Choosing moments to bound the energy of quinazoline in the Pariser–Parr–Pople model

The molecule is C₈H₆N₂, with the SMILES c1ccc2ncncc2c1. Its 10 heavy atoms, numbered in that order, have one π orbital each, and the 11 bonds are 1–2–…–10, 1–10 and 4–9. The Hamiltonian is H = −t Σ hᵢⱼ + Σ εᵢnᵢ + U Σ nᵢ↑nᵢ↓ + Σ Vᵢⱼ(nᵢ − 1)(nⱼ − 1), where hᵢⱼ = Σσ (c†ᵢσ cⱼσ + h.c.) hops along a bond. Here t = 2.4 eV and U = 11.13 eV. The site energy εᵢ is −2 eV on nitrogens 5 and 7, and 0 elsewhere. The geometry is idealized as flat, with bonds of 1.4 Å and regular rings. The last sum has each pair of atoms once. At r Å apart, Vᵢⱼ is the Mataga–Nishimoto form U/(1 + Ur/14.4) rounded to 0.01 eV, which at the shortest distances gives 5.35 eV at 1.40 Å, 3.87 eV at 2.425 Å and 3.52 eV at 2.80 Å.

E₀ is the lowest energy of this finite lattice model with 10 π electrons. Which of 11 families of constraints raise a lower bound on it most?

Bounds are rounded outwards (lower ones down, upper ones up). Unless stated otherwise, gaps and percentages come from the printed numbers.

The Hückel levels are −5.997, −4.416, −3.782, −2.685, −1.894, 1.016, 2.068, 2.867, 3.486 and 5.336 eV, so 10 free electrons close a shell below a gap of 2.910 eV, at a total of −37.55 eV. With the interaction, the best determinant found, which breaks spin symmetry with |n↑ − n↓| up to 0.43, gives E₀ ≤ −22.299 eV, and a Lanczos vector of spin 0 over 63,504 determinants gives E₀ ≤ −24.590 eV. Their difference, 2.291 eV, serves as the correlation energy.

A ground state makes the matrix ⟨A†B⟩ positive semidefinite for A, B in any list of operators, and has ⟨A†(Σnᵢ − 10)⟩ = 0, so the least ⟨H⟩ under these conditions is a lower bound. The first list has 1, cᵢσ, nᵢ, nᵢ↑nᵢ↓, cᵢ↑cᵢ↓, the spins Sᵢ and their adjoints. Averaging over spin rotations leaves 335 unknown moments, and the bound is −36.840 eV. No state has the optimal moments found. They make atom 1 empty, single and double with probabilities p₀ = 0.000, p₁ = 1.000 and p₂ = 0.000, for which Cauchy–Schwarz limits √(⟨h₁₂⟩² + ⟨h₁,₁₀⟩²) to √(8p₁)(√p₀ + √p₂) = 0.00, yet they have √(1.206² + 1.449²) = 1.89.

At atom 4 the equations of motion are
  [c₄↑, H] = −2.4c₃↑ − 2.4c₅↑ − 2.4c₉↑ + 11.13n₄↓c₄↑ + φc₄↑,
  [n₄↓c₄↑, H] = 11.13n₄↓c₄↑ + φn₄↓c₄↑ − 2.4(n₄↓c₃↑ − S⁻₄c₃↓ + c†₃↓c₄↑c₄↓) − 2.4(n₄↓c₅↑ − S⁻₄c₅↓ + c†₅↓c₄↑c₄↓) − 2.4(n₄↓c₉↑ − S⁻₄c₉↓ + c†₉↓c₄↑c₄↓),
where φ = 5.35(n₃ − 1) + 5.35(n₅ − 1) + 5.35(n₉ − 1) + 3.87(n₂ − 1) + … is the potential of the other atoms.
They suggest some of these 11 candidates, each taken together with adjoints, spin-rotated images and i ↔ j:
- Hubbard operators: nᵢ↓cᵢ↑ on the 10 atoms
- hops: Σσ c†ᵢσ cⱼσ on the 11 bonds
- singlet pairs: cᵢ↑cⱼ↓ − cᵢ↓cⱼ↑ on the 11 bonds
- spin-dressed electrons: Sᶻᵢcⱼ↑ + S⁻ᵢcⱼ↓ on the 11 bonds
- charge-dressed electrons: nᵢcⱼ↑ on the 11 bonds
- spin-dressed Hubbard operators: Sᶻᵢ(nⱼ↓ − ½)cⱼ↑ + S⁻ᵢ(nⱼ↑ − ½)cⱼ↓ on the 11 bonds
- distant charge dressings: nᵢcₖ↑ on the 14 pairs i, k two bonds apart
- distant pair dressings: c†ₖ↓cᵢ↑cᵢ↓ on the 14 pairs i, k two bonds apart
- two-site density matrices: ρ ⪰ 0 on the 11 bonds
- three-site density matrices: ρ ⪰ 0 on the 14 connected triples
- stationarity conditions: ⟨[H, A†B]⟩ = 0, true of any eigenstate, for A and B of the form cᵢ↑ or nᵢ↓cᵢ↑

Each round tries every candidate left. The table gives the share of the remaining gap that it closes, and the best is kept. A row ends when its family is kept, and too large means over 3500 moments. Nothing tried in round 5 reaches 2%, so we stop there. Figures for sets whose bounds aren't printed use unrounded values.

candidate | round 1 | round 2 | round 3 | round 4 | round 5
Hubbard operators | 73%
hops | 41% | 24% | 4% | 1% | too large
singlet pairs | 37% | 0% | 0% | 0% | too large
spin-dressed electrons | 0% | 13% | 30% | 43%
charge-dressed electrons | 47% | 51%
spin-dressed Hubbard operators | 0% | 6% | 17% | too large | too large
distant charge dressings | 0% | 25% | 34%
distant pair dressings | 0% | 8% | 4% | too large | too large
two-site density matrices | 24% | 3% | 0% | 0% | 0%
three-site density matrices | 63% | 32% | 10% | 12% | too large
stationarity conditions | 0% | 0% | 0% | <0.1% | too large

round | added | moments | largest block | seconds for the kept set | E₀ ≥ | gap/correlation energy
1 | Hubbard operators | 470 | 20 | 0.07 | −27.937 | 146%
2 | charge-dressed electrons | 1028 | 42 | 0.4 | −26.217 | 71%
3 | distant charge dressings | 2112 | 70 | 2.7 | −25.661 | 47%
4 | spin-dressed electrons | 3426 | 92 | 7.4 | −25.201 | 27%

The distant charge dressings work together with the Hubbard operators: they raise the bound by under 0.001 eV in round 1, but by 0.831 eV in round 2. Once the Hubbard operators are in, the gain from three-site density matrices falls from 7.740 eV to 1.076 eV. Leaving one family out of the final set multiplies its gap by 3.4 (Hubbard operators), 3.3 (charge-dressed electrons), 1.85 (distant charge dressings) and 1.75 (spin-dressed electrons).

Here are some uncertified moments of the optima found, beside the trial state's. Spin correlations are left out where the energy needn't fix them yet.

moment | round 1 | round 2 | round 4 | trial state
⟨n₁⟩ | 0.997 | 0.992 | 0.995 | 0.998
⟨n₂⟩ | 0.988 | 0.987 | 0.987 | 0.988
⟨n₃⟩ | 0.992 | 0.990 | 0.989 | 0.995
⟨n₄⟩ | 0.941 | 0.944 | 0.942 | 0.940
⟨n₅⟩ | 1.156 | 1.155 | 1.153 | 1.159
⟨n₁↑n₁↓⟩ | 0.154 | 0.143 | 0.150 | 0.162
⟨n₂↑n₂↓⟩ | 0.150 | 0.141 | 0.146 | 0.157
⟨n₃↑n₃↓⟩ | 0.139 | 0.134 | 0.142 | 0.157
⟨n₄↑n₄↓⟩ | 0.153 | 0.144 | 0.148 | 0.158
⟨n₅↑n₅↓⟩ | 0.239 | 0.234 | 0.240 | 0.255
⟨h₁₂⟩ | 1.185 | 1.142 | 1.117 | 1.080
⟨h₁,₁₀⟩ | 1.296 | 1.270 | 1.280 | 1.347
⟨h₂₃⟩ | 1.298 | 1.272 | 1.281 | 1.346
⟨h₃₄⟩ | 1.063 | 1.042 | 1.023 | 0.993
⟨h₄₅⟩ | 1.062 | 1.040 | 1.022 | 0.995
⟨S₁·S₂⟩ | – | – | −0.253 | −0.209
⟨S₁·S₁₀⟩ | – | – | −0.324 | −0.324
⟨S₂·S₃⟩ | – | – | −0.324 | −0.323
⟨S₃·S₄⟩ | – | – | −0.211 | −0.170

The mean occupations per one-electron orbital, each rounded on its own, are:

level | round 1 | round 2 | round 4 | trial state
−5.997 | 1.976 | 1.964 | 1.950 | 1.953
−4.416 | 1.956 | 1.940 | 1.928 | 1.929
−3.782 | 1.918 | 1.902 | 1.895 | 1.897
−2.685 | 1.907 | 1.863 | 1.870 | 1.889
−1.894 | 1.776 | 1.739 | 1.771 | 1.832
1.016 | 0.253 | 0.279 | 0.244 | 0.178
2.068 | 0.086 | 0.129 | 0.127 | 0.108
2.867 | 0.066 | 0.088 | 0.094 | 0.096
3.486 | 0.044 | 0.064 | 0.075 | 0.073
5.336 | 0.019 | 0.032 | 0.047 | 0.044

With the multipliers checked in interval arithmetic, the families kept give −25.201 ≤ E₀ ≤ −24.590 eV.